A Delsarte–Yudin test of the axes through a Reed–Solomon code of length 6 and dimension 3 over GF(7) as a ground state of 1/r² on ℝP³⁵

N = 343 undirected axes in ℝ³⁶ act as classical particles. Two at an angle θ have the distance r = sin θ. The energy E sums 1/r² over all 58653 pairs, and E₀ is its minimum. The candidate is the axes through the values of all polynomials of degree below 3 over GF(7) at 6 fixed points, with each symbol replaced by a vertex of a regular simplex in ℝ⁶ centred at 0 and the whole vector normalized.

Bounds are rounded outwards (lower ones down, upper ones up). Unlike other decimals, differences from a bound (also as percentages) use its printed value.

Words that differ in w places have the inner product 1 − (7/36)w. Any 3 symbols determine a word, so inclusion–exclusion counts its partners as 90 at w = 4, 108 at w = 5, 144 at w = 6. For axes these inner products are squared.

With t = cos²θ, a pair has f(t) = 1/(1 − t). The zonal polynomials of ℝP³⁵ are P₁ = (36t − 1)/35, P₂ = (1520t² − 228t + 3)/1295, P₃ = (4928t³ − 1680t² + 120t − 1)/3367, P₄ = (194304t⁴ − 113344t³ + 18480t² − 840t + 5)/98605, P₅ = (16839680t⁵ − 14572800t⁴ + 4080384t³ − 425040t² + 13860t − 63)/5936021, … Decimals are calculated from unrounded values, and then rounded.
t | partners n | f | P₁ | P₂ | P₃ | P₄ | P₅
1/1296 | 108 | 1296/1295 | −1/36 | 229/104976 | −0.00026980 | 4.4245×10⁻⁵ | −8.8539×10⁻⁶
1/36 | 144 | 36/35 | 0 | −5/2997 | 119/350649 | −6.4781×10⁻⁵ | 1.2314×10⁻⁵
4/81 | 90 | 81/77 | 1/45 | −4267/1213785 | 0.00042247 | −3.9647×10⁻⁵ | −9.1142×10⁻⁷
So E/N = ½ Σ n f = 2499093/14245. The candidate's structure factors S_k = 1 + Σ n P_k are S₁ = 0, S₂ = 73255/107892, S₃ = 1.0578, S₄ = 0.99188, S₅ = 1.0007, so it's a 1-design. Any configuration's S_k are sums of squares, and for h = Σ c_k P_k,
2E/N = 343c₀ − h(1) + Σ n (f − h) + Σ_(k≥1) c_k S_k.
A bound needs h ≤ f and c₁, c₂, … ≥ 0.

Interpolating f at its own 1/1296, 1/1296, 1/36, 1/36, 4/81, 4/81 gives Newton coefficients 1296/1295, 1.001545, 1.0301606, 1.0595937, 1.1146376, 1.1725408, and h = 1.0303011 + 1.1511553 P₁ + 1.2623765 P₂ + 1.2881967 P₃ + 1.0172307 P₄ + 0.41332299 P₅. It proves E₀/N ≥ 173.615, and misses the candidate by (c₂S₂ + c₃S₃ + c₄S₄ + c₅S₅)/2 ≈ 1.82.

With S₁ = 0 the 342 partners have the mean t = 307/12312, so Jensen's inequality suggests a tangent nearby. At t = 1/40, f = 40/39 and f′ = 1600/1521, so the tangent is h = 14080/13689 + (14000/13689) P₁. The slack f − h = (1600/1521)(t − 1/40)²/(1 − t) is nonnegative on [0, 1). Hence E₀/N ≥ (343c₀ − h(1))/2 = (343 × 14080/13689 − 80/39)/2, and
175.3729 ≤ E₀/N ≤ 175.4366.

These bounds differ by 0.0637, which is 8.6% of the 0.745 saved over random positions. Of the slack, 52.5% comes from t = 1/1296, 0.9% from t = 1/36 and 46.6% from t = 4/81.